Bottom of the lowest band, from local energies, in a base-centred orthorhombic lattice with space group Ccce

A particle in the infinite continuum has H = −∇² + V, where

V = 3 C₁ − 1.5 C₂
C₁ = cos x sin y sin z
C₂ = sin x cos y sin 2z

The coordinates are the phases bᵢ·r of the conventional cell's reciprocal basis, so ∇² = ∂x² + 0.75∂y² + 1.25∂z², with energies in units of ħ²b₁²/2m. Reciprocal vectors G = (h, j, l) have integer entries with h + j even, and |G|² = h² + 0.75j² + 1.25l². Bound the least energy E₀, which is measured from V's mean.

Bounds are rounded outwards (lower ones down, upper ones up). Percentages come from the printed numbers.

Term by term V ≥ −(3×1 + 1.5×1) = −4.5, and subdividing the cell proves V ≥ v = −3.01. To improve on E₀ ≥ −3.01, write H = (∇ + ∇S)†·(∇ + ∇S) + ε, with S real and periodic. Here ε = V + ∇²S − |∇S|² is the local energy of exp(−S). The first term is nonnegative and annihilates exp(−S), so min ε ≤ E₀ ≤ max ε (Barta).

Build S from C₁ and C₂. Each symmetrized wave C below has −∇²C = tC, so its coefficient in ∇Cᵢ·∇Cⱼ is that in CᵢCⱼ times (tᵢ + tⱼ − t)/2.

wave | t | size at most
C₁ | 3 | 1
C₂ | 6.75 | 1
C₃ = cos 2y | 3 | 1
C₄ = cos 2x | 4 | 1
C₅ = cos 2z | 5 | 1
C₆ = cos 2x cos 2y | 7 | 1
C₇ = cos 2y cos 2z | 8 | 1
C₈ = sin 2x sin 2y cos z | 8.25 | 1
C₉ = cos 2x cos 2z | 9 | 1
C₁₀ = cos 2x cos 2y cos 2z | 12 | 1
C₁₁ = sin 2x sin 2y cos 3z | 18.25 | 1
C₁₂ = cos 4z | 20 | 1
C₁₃ = cos 2y cos 4z | 23 | 1
C₁₄ = cos 2x cos 4z | 24 | 1
C₁₅ = cos 2x cos 2y cos 4z | 27 | 1

C₁² = 1/8 − (1/8) C₃ + (1/8) C₄ − (1/8) C₅ − (1/8) C₆ + (1/8) C₇ − (1/8) C₉ + (1/8) C₁₀, so |∇C₁|² = 3/8 − (3/16) C₃ + (1/8) C₄ − (1/16) C₅ + (1/16) C₆ − (1/8) C₇ + (3/16) C₉ − (3/8) C₁₀
C₁C₂ = (1/8) C₈ − (1/8) C₁₁, so ∇C₁·∇C₂ = (3/32) C₈ + (17/32) C₁₁
C₂² = 1/8 + (1/8) C₃ − (1/8) C₄ − (1/8) C₆ − (1/8) C₁₂ − (1/8) C₁₃ + (1/8) C₁₄ + (1/8) C₁₅, so |∇C₂|² = 27/32 + (21/32) C₃ − (19/32) C₄ − (13/32) C₆ + (13/32) C₁₂ + (19/32) C₁₃ − (21/32) C₁₄ − (27/32) C₁₅

For S = s₁C₁ + s₂C₂, ε has mean −0.375 s₁² − 0.84375 s₂², and its terms include C₁ times 3 − 3 s₁ and C₂ times −1.5 − 6.75 s₂.

The coefficients 1 and −2/9 would make ∇²S cancel V. Tuned for a term-by-term estimate, S = 0.91 C₁ − 0.22 C₂ gives
ε = −0.351375 + 0.27 C₁ − 0.015 C₂ + 0.12350625 C₃ − 0.074775 C₄ + 0.05175625 C₅ − 0.03209375 C₆ + 0.1035125 C₇ + 0.0375375 C₈ − 0.15526875 C₉ + 0.3105375 C₁₀ + 0.2127125 C₁₁ − 0.0196625 C₁₂ − 0.0287375 C₁₃ + 0.0317625 C₁₄ + 0.0408375 C₁₅.
The waves add up to at most 1.5077 in size, so E₀ ≥ −1.860.

Tuned for the true minimum, S = 0.76 C₁ − 0.15 C₂ gives
ε = −0.235584375 + 0.72 C₁ − 0.4875 C₂ + 0.093534375 C₃ − 0.058840625 C₄ + 0.0361 C₅ − 0.026959375 C₆ + 0.0722 C₇ + 0.021375 C₈ − 0.1083 C₉ + 0.2166 C₁₀ + 0.121125 C₁₁ − 0.009140625 C₁₂ − 0.013359375 C₁₃ + 0.014765625 C₁₄ + 0.018984375 C₁₅.
Subdivision proves −0.902 ≤ ε ≤ 0.73 everywhere.

Since min ε is concave in S, it can be maximized numerically, and then proved by subdivision. The listed waves join S in order of their terms' sizes in the last ε above. The shortfall is measured from the upper end of −0.4223 ≤ E₀ ≤ −0.4222, which Ritz's method and a Schur complement give in 515 fully symmetric functions (the ground state is positive, so it has that symmetry).

waves in S | rounded coefficients of C₁, C₂ | E₀ ≥ | relative shortfall | time
C₁ and C₂ | 0.77, −0.15 | −0.902 | 114% | 77 ms
+ C₁₀, C₁₁ | 0.92, −0.19 | −0.653 | 55% | 0.2 s
+ C₃, C₇, C₉ | 0.93, −0.19 | −0.578 | 37% | 1.9 s
+ C₄, C₅, C₆, C₈, C₁₂, C₁₃, C₁₄, C₁₅ | 0.95, −0.20 | −0.506 | 20% | 0.8 s
+ 15 more from the previous row's ε | 0.98, −0.21 | −0.444 | 5.2% | 1.3 s

Second-order perturbation theory gives −3²×(1/8)/3 − 1.5²×(1/8)/6.75 ≈ −0.4167, which is provably too high, by about 1.3% of |E₀|.

Scale V by λ, and compare the first row's bound and relative shortfall with those of the Schur complement on the 6 functions of least t, which lowers λV among the rest to a floor proved afresh for each λ. Barta's bounds use the unrounded coefficients.

λ | E₀ at most | floor of λV | rounded coefficients in S | Barta | Schur
0.25 | −0.0260776 | −0.751 | 0.24, −0.058 | −0.0752 (188%) | −0.0260844 (0.026%)
1 | −0.4222 | −3.01 | 0.77, −0.15 | −0.902 (114%) | −0.4301 (1.9%)
4 | −5.36 | −12.1 | 1.9, −0.32 | −6.71 (25%) | −7.40 (38%)
16 | −34.0 | −48.1 | 4.1, −0.17 | −36.2 (6.5%) | −48.2 (42%)

Barta's bound is the higher only at λ = 4 and 16.